Is the CCSD density matrix that of any state? NSO⁺ with S–O at 1.7 Å, (10e, 9o)

The model geometry is linear, with these bond lengths in Å: N–S 1.45; S–O 1.43. From there S–O is set to 1.7 Å, the pieces moving rigidly. H is the Coulomb Hamiltonian of 10 electrons in the 9 natural orbitals of a ¹A₁ CASSCF/cc-pVDZ solution, with 10 inner orbitals (8 a₁, 1 b₁, 1 b₂) kept full. This finite model is defined by its integrals in double precision, and its lower bounds say nothing about the continuum.

Orbitals (C2v labels; main atomic weights):
1 (b₁), 2 (b₂): π(N–S, S–O); S 3p 49%, O 2p 36%
3 (b₁), 4 (b₂): mixed π; O 2p 51%, N 2p 40%
5 (a₁): σ(N–S, S–O); N 2p 35%, O 2p 33%, S 3p 23%
6 (b₁), 7 (b₂): π*(N–S, S–O); N 2p 43%, S 3p 43%
8 (a₁): σ*(N–S, S–O); O 2p 50%, S 3s 23%
9 (a₁): σ*(N–S, S–O); S 3p 41%, N 2p 19%, non-valence 17%

The determinant Φ with occupations |222220000⟩ lies at −526.1946 hartree. E is H's lowest singlet eigenvalue, in millihartree (mEh) from there, and −E will be called the correlation energy. Which positivity conditions do the CCSD moments break, and does that take the CCSD energy below E?

Energy bounds are rounded outwards (lower ones down, upper ones up), and the Hartree–Fock, MP2, CCSD and CCSD(T) energies towards E. The bounds' gaps, and the percentages that follow, come from the printed numbers.

⟨H⟩ is linear in the one- and two-electron density matrices (the moments), so its minimum under conditions that every state obeys is a lower bound, here certified in interval arithmetic. The minimizing moments are called the optimum. With annihilators a, occupations n = a†a and their total N, ⟨B†B⟩ ≥ 0 for any linear combination B of monomials aa (D), a†a† (Q) or a†a (G). For aaa (T1) or a†aa (T2), the three-electron terms cancel in ⟨B†B + BB†⟩ ≥ 0. The moments are spin-invariant, and obey the sum rules ⟨X(N − 10)⟩ = ⟨XS_z⟩ = 0 for X = 1 or a†a.

Full CI (1,386 ¹A₁ functions) gives a state Ψ with the leading weights |222220000⟩ 0.822, |221211010⟩ 0.023, |222110110⟩ 0.023, |221121100⟩ 0.020, |220222000⟩ 0.014, |222020200⟩ 0.014. Ψ proves E ≤ −234.01 and is numerically exact, so a lower bound's gap to that is its own slack. MP2, CCSD (iterated from the CISD amplitudes) and CCSD(T) are floating-point values for the same H, on the restricted Hartree–Fock solution that Φ relaxes to. Its HOMO–LUMO gap is 0.57 hartree. In mEh from Φ, it lies at −27.36, MP2 at −211.77, CCSD at −219.96 and CCSD(T) at −228.53.

The CCSD moments are symmetrized matrix elements between its left (Λ) and right states. They obey the sum rules and give its energy, but since the two states differ, squares need not be positive. Like the optima, they are uncertified. In this selection, n with no arrow counts both spins, and S is an orbital's spin.
rounded mean of | Ψ | CCSD | DQG+T1+T2 | DQG
n₁, n₂ | 1.961 | 1.970 | 1.956 | 1.934
n₃, n₄ | 1.897 | 1.922 | 1.890 | 1.857
n₅ | 1.887 | 1.905 | 1.883 | 1.883
n₆, n₇ | 0.132 | 0.098 | 0.140 | 0.148
n₈ | 0.119 | 0.100 | 0.128 | 0.212
n₉ | 0.015 | 0.015 | 0.017 | 0.029
a†₆↑a†₆↓a₃↓a₃↑ | −0.122 | −0.106 | −0.125 | −0.160
a†₈↑a†₈↓a₅↓a₅↑ | −0.114 | −0.094 | −0.116 | −0.158
a†₆↑a†₆↓a₁↓a₁↑ | −0.071 | −0.063 | −0.073 | −0.101
S₅·S₈ | −0.042 | −0.043 | −0.042 | −0.028
S₃·S₆ | −0.036 | −0.031 | −0.036 | −0.032

An eigenvalue is the least value of a condition's mean square over B with coefficients of norm 1. For the CCSD moments:
condition | eigenvalue | its operator B
D | −0.00075 | 1.00 a₇↑a₆↑ + …
Q | −0.0010 | 0.62 a†₃↑a†₅↓ + 0.62 a†₃↓a†₅↑ − 0.21 a†₃↑a†₈↓ − 0.21 a†₃↓a†₈↑ + 0.17 a†₅↑a†₆↓ + …
G | −0.0032 | 0.43 a†₅↑a₈↑ + 0.43 a†₅↓a₈↓ + 0.27 a†₁↑a₆↑ + 0.27 a†₁↓a₆↓ − 0.27 a†₂↑a₇↑ + …
T1 | −0.00096 | 0.60 a₈↓a₈↑a₃↑ + 0.57 a₈↓a₈↑a₁↑ − 0.26 a₉↓a₈↑a₁↑ + 0.23 a₉↑a₈↓a₁↑ − 0.20 a₈↓a₆↑a₅↑ + …
T2 | −0.0037 | 0.25 n₈↑a₅↑ − 0.23 n₆↓a₈↑ − 0.23 n₇↓a₈↑ − 0.23 a†₃↓a₈↑a₁↓ − 0.23 a†₄↓a₈↑a₂↓ + …

CCSD violates D, for example on orbitals 1, 2 [π(N–S, S–O)], 3, 4 [mixed π] and 6, 7 [π*(N–S, S–O)]. Take B₁ = a₂↑a₁↑, B₂ = a₄↑a₃↑ and B₃ = a₇↑a₆↑.
rounded mean of | Ψ | CCSD
B₁†B₁ = n₁↑n₂↑ | 0.9632 | 0.9710
B₂†B₂ = n₃↑n₄↑ | 0.9050 | 0.9239
B₃†B₃ = n₆↑n₇↑ | 0.0127 | 0.0032
B₁†B₂ = a†₁↑a†₂↑a₄↑a₃↑ | 0.0020 | 0.0015
B₁†B₃ = a†₁↑a†₂↑a₇↑a₆↑ | 0.0375 | 0.0290
B₂†B₃ = a†₃↑a†₄↑a₇↑a₆↑ | 0.0603 | 0.0512
For B = B₁ + 2B₂ − 30B₃, the last column gives ⟨B†B⟩ = 0.9710 + 4×0.9239 + 900×0.0032 + 4×0.0015 − 60×0.0290 − 120×0.0512 = −0.3314, against 6.5352 in Ψ.

CCSD violates Q, for example on orbitals 3, 4 [mixed π] and 6, 7 [π*(N–S, S–O)]. Take B₁ = a†₆↑a†₇↑ and B₂ = a†₃↑a†₄↑.
rounded mean of | Ψ | CCSD
B₁†B₁ = (1−n₆↑)(1−n₇↑) = 1 − n₆↑ − n₇↑ + n₆↑n₇↑ | 0.8809 | 0.9049
B₂†B₂ = (1−n₃↑)(1−n₄↑) = 1 − n₃↑ − n₄↑ + n₃↑n₄↑ | 0.0080 | 0.0024
B₁†B₂ = a₇↑a₆↑a†₃↑a†₄↑ = a†₃↑a†₄↑a₇↑a₆↑ | 0.0603 | 0.0512
In the last column the cross term's size exceeds the Cauchy–Schwarz limit √(0.9049×0.0024) = 0.0466. For B = B₁ − 14B₂, ⟨B†B⟩ = 0.9049 + 196×0.0024 − 28×0.0512 = −0.0583, against 0.7605 in Ψ.

CCSD violates G, for example on orbitals 1 [π(N–S, S–O)], 3, 4 [mixed π] and 6, 7 [π*(N–S, S–O)]. Take B₁ = a†₆↑a₄↓, B₂ = a†₃↑a₇↓ and B₃ = a†₁↑a₇↓.
rounded mean of | Ψ | CCSD
B₁†B₁ = n₄↓(1−n₆↑) = n₄↓ − n₄↓n₆↑ | 0.8958 | 0.9172
B₂†B₂ = (1−n₃↑)n₇↓ = n₇↓ − n₃↑n₇↓ | 0.0132 | 0.0056
B₃†B₃ = (1−n₁↑)n₇↓ = n₇↓ − n₁↑n₇↓ | 0.0052 | 0.0022
B₁†B₂ = a†₄↓a₆↑a†₃↑a₇↓ = −a†₃↑a†₄↓a₇↓a₆↑ | −0.0849 | −0.0728
B₁†B₃ = a†₄↓a₆↑a†₁↑a₇↓ = −a†₁↑a†₄↓a₇↓a₆↑ | 0.0112 | 0.0168
B₂†B₃ = −n₇↓a†₁↑a₃↑ | −0.0014 | −0.0023
For B = B₁ + 12B₂ + 5B₃, the last column gives ⟨B†B⟩ = 0.9172 + 144×0.0056 + 25×0.0022 − 24×0.0728 + 10×0.0168 − 120×0.0023 = −0.0766, against 0.8330 in Ψ.

CCSD violates T1, for example on orbitals 1 [π(N–S, S–O)], 3 [mixed π], 5 [σ(N–S, S–O)], 6 [π*(N–S, S–O)] and 8 [σ*(N–S, S–O)]. Take B₁ = a₅↑a₃↑a₁↑, B₂ = a₆↑a₅↑a₁↑, B₃ = a₈↑a₆↑a₁↑ and B₄ = a₈↑a₆↑a₃↑ (braces are anticommutators).
rounded mean of | Ψ | CCSD
{B₁†, B₁} = n₁↑n₃↑n₅↑ + (1−n₁↑)(1−n₃↑)(1−n₅↑) = 1 − n₁↑ − n₃↑ − n₅↑ + n₁↑n₃↑ + n₁↑n₅↑ + n₃↑n₅↑ | 0.885203 | 0.904927
{B₂†, B₂} = n₁↑n₅↑n₆↑ + (1−n₁↑)(1−n₅↑)(1−n₆↑) | 0.037758 | 0.030445
{B₃†, B₃} = n₁↑n₆↑n₈↑ + (1−n₁↑)(1−n₆↑)(1−n₈↑) | 0.010070 | 0.005856
{B₄†, B₄} = n₃↑n₆↑n₈↑ + (1−n₃↑)(1−n₆↑)(1−n₈↑) | 0.002894 | 0.001615
{B₁†, B₂} = −[n₁↑n₅↑ − (1−n₁↑)(1−n₅↑)]a†₃↑a₆↑ = (1 − n₁↑ − n₅↑)a†₃↑a₆↑ | −0.003404 | −0.002030
{B₁†, B₃} = [n₁↑ + (1−n₁↑)]a†₃↑a†₅↑a₈↑a₆↑ = a†₃↑a†₅↑a₈↑a₆↑ | 0.068966 | 0.070331
{B₁†, B₄} = −[n₃↑ + (1−n₃↑)]a†₁↑a†₅↑a₈↑a₆↑ = −a†₁↑a†₅↑a₈↑a₆↑ | −0.018081 | −0.021146
{B₂†, B₃} = −[n₁↑n₆↑ − (1−n₁↑)(1−n₆↑)]a†₅↑a₈↑ = (1 − n₁↑ − n₆↑)a†₅↑a₈↑ | −0.000586 | 0.001822
{B₂†, B₄} = −[n₆↑ + (1−n₆↑)]a†₁↑a†₅↑a₈↑a₃↑ = −a†₁↑a†₅↑a₈↑a₃↑ | 0.002589 | 0.001359
{B₃†, B₄} = [n₆↑n₈↑ − (1−n₆↑)(1−n₈↑)]a†₁↑a₃↑ = −(1 − n₆↑ − n₈↑)a†₁↑a₃↑ | −0.002239 | −0.002103
For B = 2B₁ + 3B₂ − 30B₃ − 15B₄, the last column gives ⟨B†B + BB†⟩ = 4×0.904927 + 9×0.030445 + 900×0.005856 + 225×0.001615 − 12×0.002030 − 120×0.070331 + 60×0.021146 − 180×0.001822 − 90×0.001359 − 900×0.002103 = −0.010802, against 4.220246 in Ψ.

The lower bounds L are:
conditions | L | gap over −E | seconds
DQ | −2332.08 | 897% | 0.09
DQG | −269.83 | 15% | 0.1
DQG+T1 | −257.24 | 9.9% | 0.4
DQG+T1+T2 | −238.31 | 1.8% | 3.4
Each comes with an identity ⟨H⟩ − L = a sum of squares, which holds for any moments that obey the sum rules. Split by condition, the certificates found give, in mEh:
certificate | moments | D | Q | G | T1 | T2 | rounding | ⟨H⟩ − L
DQ | Ψ | 884.10 | 1213.96 | – | – | – | 0.01 | 2098.07
DQ | CCSD | 885.76 | 1226.35 | – | – | – | 0.01 | 2112.12
DQG | Ψ | 2.48 | 8.42 | 24.92 | – | – | 0.00 | 35.82
DQG | CCSD | 2.40 | 8.11 | 39.37 | – | – | −0.01 | 49.87
DQG+T1 | Ψ | 0.70 | 1.58 | 11.51 | 9.44 | – | 0.00 | 23.23
DQG+T1 | CCSD | 0.57 | 2.19 | 27.08 | 7.43 | – | 0.01 | 37.28
DQG+T1+T2 | Ψ | 0.01 | 0.14 | 1.35 | 0.01 | 2.79 | 0.00 | 4.30
DQG+T1+T2 | CCSD | 0.00 | 0.49 | 6.28 | 0.01 | 11.57 | 0.00 | 18.35

CCSD is at least 14.05 mEh above E (about 6.0% of −E), although no state has its moments. CCSD(T) is at least 5.48 mEh above E (about 2.3% of −E). MP2 is at least 22.24 mEh above E (about 9.5% of −E).